A ground-state bootstrap for the J₁–J₂ Heisenberg chain

Each site n ∈ ℤ has a spin ½, with Pauli matrices Xₙ, Yₙ, Zₙ, and

H = Σₙ [XₙXₙ₊₁ + YₙYₙ₊₁ + ZₙZₙ₊₁ + 0.5 (XₙXₙ₊₂ + YₙYₙ₊₂ + ZₙZₙ₊₂)].

Without a trial state, bound ⟨YₙYₙ₊₁⟩ and the energy per site, e, in every translation-invariant ground state.

Bounds are rounded outwards (lower ones down, upper ones up). Widths and percentages come from the printed bounds.

A ground state is stationary and no local operator A can lower its energy, so ⟨[H, A]⟩ = 0 and ⟨A†[H, A]⟩ ≥ 0. Here

[H, Xₙ] = 2i(−Yₙ₋₁Zₙ + Zₙ₋₁Yₙ + YₙZₙ₊₁ − ZₙYₙ₊₁ − 0.5Yₙ₋₂Zₙ + 0.5Zₙ₋₂Yₙ + 0.5YₙZₙ₊₂ − 0.5ZₙYₙ₊₂),
[H, Yₙ] = 2i(Xₙ₋₁Zₙ − Zₙ₋₁Xₙ − XₙZₙ₊₁ + ZₙXₙ₊₁ + 0.5Xₙ₋₂Zₙ − 0.5Zₙ₋₂Xₙ − 0.5XₙZₙ₊₂ + 0.5ZₙXₙ₊₂),
[H, Zₙ] = 2i(−Xₙ₋₁Yₙ + Yₙ₋₁Xₙ + XₙYₙ₊₁ − YₙXₙ₊₁ − 0.5Xₙ₋₂Yₙ + 0.5Yₙ₋₂Xₙ + 0.5XₙYₙ₊₂ − 0.5YₙXₙ₊₂).

A semidefinite program over locally translation-invariant density matrices on four spins gives only ⟨YₙYₙ₊₁⟩ ≥ −1. Each line adds one equation, or the real part of one inequality, rescaled and with its strings translated to the origin. It was picked for its gain and brevity, from up to 12 violated ones tried at that step. Its value at the previous optimum and the program's new bound follow. Any last steps that gained almost nothing are left out.
- A = 2Y₁ + iX₁Z₂ − iZ₁X₂: ⟨8X₁X₂ − 3Y₁Y₂ + 8Z₁Z₂ + 5X₁X₃ + 5Z₁Z₃ + X₁X₄ − Y₁Y₄ + Z₁Z₄⟩ ≤ −4 (was 4.00), and now ⟨YₙYₙ₊₁⟩ ≥ −0.860.

Starting afresh from ⟨YₙYₙ₊₁⟩ ≤ 1:
- A = Z₁ − iX₁Y₂: ⟨4X₁X₂ + 5Y₁Y₂ + 2X₁X₃ + 4Y₁Y₃ + 2Z₁Z₃ + Y₁Y₄⟩ ≤ −2 (was 10.00), and now ⟨YₙYₙ₊₁⟩ ≤ 0.401.
- A = X₁ − iY₁Z₂ + iZ₁Y₂: ⟨2X₁X₂ − 9Y₁Y₂ − 9Z₁Z₂ − 5Y₁Y₃ − 5Z₁Z₃ + 2X₁X₄ − Y₁Y₄ − Z₁Z₄⟩ ≥ 4 (was −3.17), and now ⟨YₙYₙ₊₁⟩ ≤ 0.302.
- A = 2Z₂ + iX₁Y₂ − iY₁X₂: ⟨8X₁X₂ + 8Y₁Y₂ − 3Z₁Z₂ + 5X₁X₃ + 5Y₁Y₃ + X₁X₄ + Y₁Y₄ − Z₁Z₄⟩ ≤ −4 (was −1.09), and now ⟨YₙYₙ₊₁⟩ ≤ 0.250.

Starting afresh from e ≤ 1.501:
- A = Z₁ − Z₂ + 2iY₁X₂: ⟨8X₁X₂ + 8Y₁Y₂ + 5X₁X₃ + 5Y₁Y₃ + 4Z₁Z₃ + X₁X₄ + Y₁Y₄⟩ ≤ −4 (was 11.13), and now e ≤ 0.167.
- A = X₂ + iY₁Z₂ − iZ₁Y₂: ⟨2X₁X₂ − 9Y₁Y₂ − 9Z₁Z₂ − 5Y₁Y₃ − 5Z₁Z₃ + 2X₁X₄ − Y₁Y₄ − Z₁Z₄⟩ ≥ 4 (was −3.85), and now e ≤ −0.020.
- A = Y₁ + 2iX₁Z₂ − 2iZ₁X₂: ⟨28X₁X₂ + 28Z₁Z₂ + 13X₁X₃ + 13Z₁Z₃ + 2X₁X₄ − 8Y₁Y₄ + 2Z₁Z₄⟩ ≤ −8 (was 14.91), and now e ≤ −0.331.

The state may be averaged over complex conjugation and over the Pauli strings that commute with H, which settles many equations. With the remaining ones that fit the window (for single strings A within it), and the inequalities of all A on k adjacent spins, the bounds are as follows. Widths are those of e, relative to the estimate |e| ≈ 1.49999 from the trial state below.

spins | k | equations | ⟨YₙYₙ₊₁⟩ | e | width / |e| | time
3 | 1 | 0 | −1 to 0.401 | −1.501 to 0.001 | 100% | 0.05 s
4 | 2 | 0 | −0.819 to 0.202 | −1.501 to −0.681 | 55% | 0.08 s
5 | 3 | 6 | −0.609 to −0.108 | −1.501 to −0.962 | 36% | 0.2 s
6 | 4 | 18 | −0.601 to −0.286 | −1.501 to −1.246 | 17% | 7 s

A matrix-product state of bond dimension 2 has ⟨YₙYₙ₊₁⟩ = −0.5000 and proves e ≤ −1.49999. On six spins:

conditions | ⟨YₙYₙ₊₁⟩
equations only | −0.734 to 1
equations, k = 1 | −0.705 to 0.334
equations, k = 2 | −0.626 to 0.073
equations, k = 3 | −0.601 to −0.139
equations, k = 4 | −0.601 to −0.286
e ≤ −1.49999 only | −0.602 to −0.333
equations, k = 4, e ≤ −1.49999 | −0.601 to −0.333

Without a trial state, the best bounds are −0.601 ≤ ⟨YₙYₙ₊₁⟩ ≤ −0.286 and −1.501 ≤ e ≤ −1.246. They come from the first table's row for six spins. The programs' certificates are not printed.